Lowest level of a polyomino of 14 squares with free and hard walls

· · · · A · ·
· · · B C D E
· F G H I J K
L M N · · · ·

In the union of these 14 unit squares, a particle has the energy ∫|∇ψ|² + ∮αψ², so that ∂ψ/∂n + αψ = 0 on the boundary. Here α = ∞ (hard, ψ = 0) along the top of B and the left of A; and α = 0 (free, or Neumann) on every other wall. Bound the lowest eigenvalue λ, in the continuum. How does λ respond to a change of one wall?

Bounds are rounded outwards (lower ones down, upper ones up). Gaps come from the printed bounds.

Along a straight run of squares, the energy per unit probability is at least the lowest level of an interval with the same length and end coefficients.

direction | runs | length | α at the ends | level ≥
along x | A | 1 | 0, ∞ | 2.4674
along x | BCDE | 4 | 0, 0 | 0
along x | FGHIJK | 6 | 0, 0 | 0
along x | LMN | 3 | 0, 0 | 0
along y | ACI | 3 | 0, 0 | 0
along y | BH | 2 | 0, ∞ | 0.6168
along y | DJ, EK, FM, GN | 2 | 0, 0 | 0
along y | L | 1 | 0, 0 | 0

No square's two runs are cheaper than C's, so slicing gives only λ ≥ 0.

From above, try a piecewise bilinear ψ with these corner values:

 ·  ·  ·  ·  0  1  ·  ·
 ·  ·  ·  0  0  3  6  6
 · 16 15  8  5  5  6  6
18 17 15 12  7  6  6  6
18 17 16 15  ·  ·  ·  ·

Summed over A to N, ∫|∇ψ|² = (34 + 276 + 96 + 34 + 0 + 16 + 190 + 154 + 16 + 4 + 0 + 6 + 16 + 52)/6 = 149 and ∫ψ² = (52 + 516 + 426 + 916 + 1296 + 8938 + 5716 + 2380 + 1198 + 1192 + 1296 + 11028 + 9514 + 7594)/36 = 8677/6. So λ ≤ 894/8677 ≤ 0.1031.

Hersch's method gives each shared edge its own number p, and adds p∫ψ² over that edge to the energy on one side and −p∫ψ² on the other, which changes nothing in total. Each square then separates into intervals with these Robin coefficients at their ends (α at walls), and λ is at least the lowest square's level. The table gives each interval's two coefficients and its ground state, with rounded constants and coordinates measured within the square, and adds up the exact levels, each rounded down.

square | x ends: ground state | y ends: ground state | level ≥
A | (∞, 0): sin(πx/2) | (−1.41, 0): cosh(1.54(1−y)) | 2.4674 − 2.3857 = 0.0817
B | (0, −0.153): cosh(0.401x) | (−0.917, ∞): sin(0.495(1−y)) | −0.1612 + 0.2449 = 0.0837
C | (0.153, −0.373): cosh(0.546x + 0.29) | (−0.371, 1.41): sin(0.617(1−y) + 0.41) | −0.2986 + 0.3806 = 0.0820
D | (0.373, −0.102): cos(0.462x − 0.68) | (−0.126, 0): cosh(0.363(1−y)) | 0.2133 − 0.1315 = 0.0818
E | (0.102, 0): cos(0.314(1−x)) | (−0.017, 0): cosh(0.131(1−y)) | 0.0986 − 0.0171 = 0.0815
F | (0, 0.159): cos(0.388x) | (−0.067, 0): cosh(0.262(1−y)) | 0.1509 − 0.0686 = 0.0823
G | (−0.159, 0.611): cos(0.555x + 0.28) | (−0.21, 0): cosh(0.475(1−y)) | 0.3075 − 0.2256 = 0.0819
H | (−0.611, 0.203): cosh(0.782(1−x) + 0.27) | (0, 0.917): cos(0.833y) | −0.6121 + 0.6942 = 0.0821
I | (−0.203, −0.031): cosh(0.497(1−x) − 0.063) | (0, 0.371): cos(0.574y) | −0.2467 + 0.3293 = 0.0826
J | (0.031, −0.067): cosh(0.196x + 0.16) | (0, 0.126): cos(0.348y) | −0.0386 + 0.1208 = 0.0822
K | (0.067, 0): cos(0.256(1−x)) | (0, 0.017): cos(0.130y) | 0.0655 + 0.0169 = 0.0824
L | (0, 0.084): cos(0.286x) | (0, 0): 1 | 0.0816
M | (−0.084, 0.11): cos(0.129x + 0.58) | (0, 0.067): cos(0.256y) | 0.0166 + 0.0655 = 0.0821
N | (−0.11, 0): cosh(0.338(1−x)) | (0, 0.21): cos(0.443y) | −0.1142 + 0.1960 = 0.0818

Hence λ ≥ 0.0815, set by E. Subdividing tightens this. Each row below uses the optimal p on its grid for the lower bound, and Rayleigh–Ritz with piecewise biquadratic functions for the upper one. Graded parts grow as 1:3:5:… from both ends.

parts per side | numbers p | functions | lower | upper | gap/upper | time
1 | 17 | 74 | 0.0820 | 0.0922 | 11% | 6 ms
2 equal | 90 | 260 | 0.0863 | 0.0910 | 5.2% | 10 ms
4 graded | 404 | 968 | 0.0889 | 0.0904 | 1.7% | 50 ms
8 graded | 1704 | 3728 | 0.08988 | 0.09030 | 0.47% | 0.1 s
16 graded | 6992 | 14624 | 0.09016 | 0.09028 | 0.13% | 0.7 s

With a single wall changed, the same two methods give these enclosures of λ, for seven of the 14 walls.

wall | α | lower | upper
left of A | ∞ → 0 | 0.0807 | 0.0822
top of B | ∞ → 0 | 0.0615 | 0.0635
top of DE | 0 → ∞ | 0.1030 | 0.1032
bottom of HIJK | 0 → ∞ | 0.1979 | 0.2051
left of L | 0 → ∞ | 0.1793 | 0.1797
left of B | 0 → ∞ | 0.1267 | 0.1308
right of N | 0 → ∞ | 0.2042 | 0.2058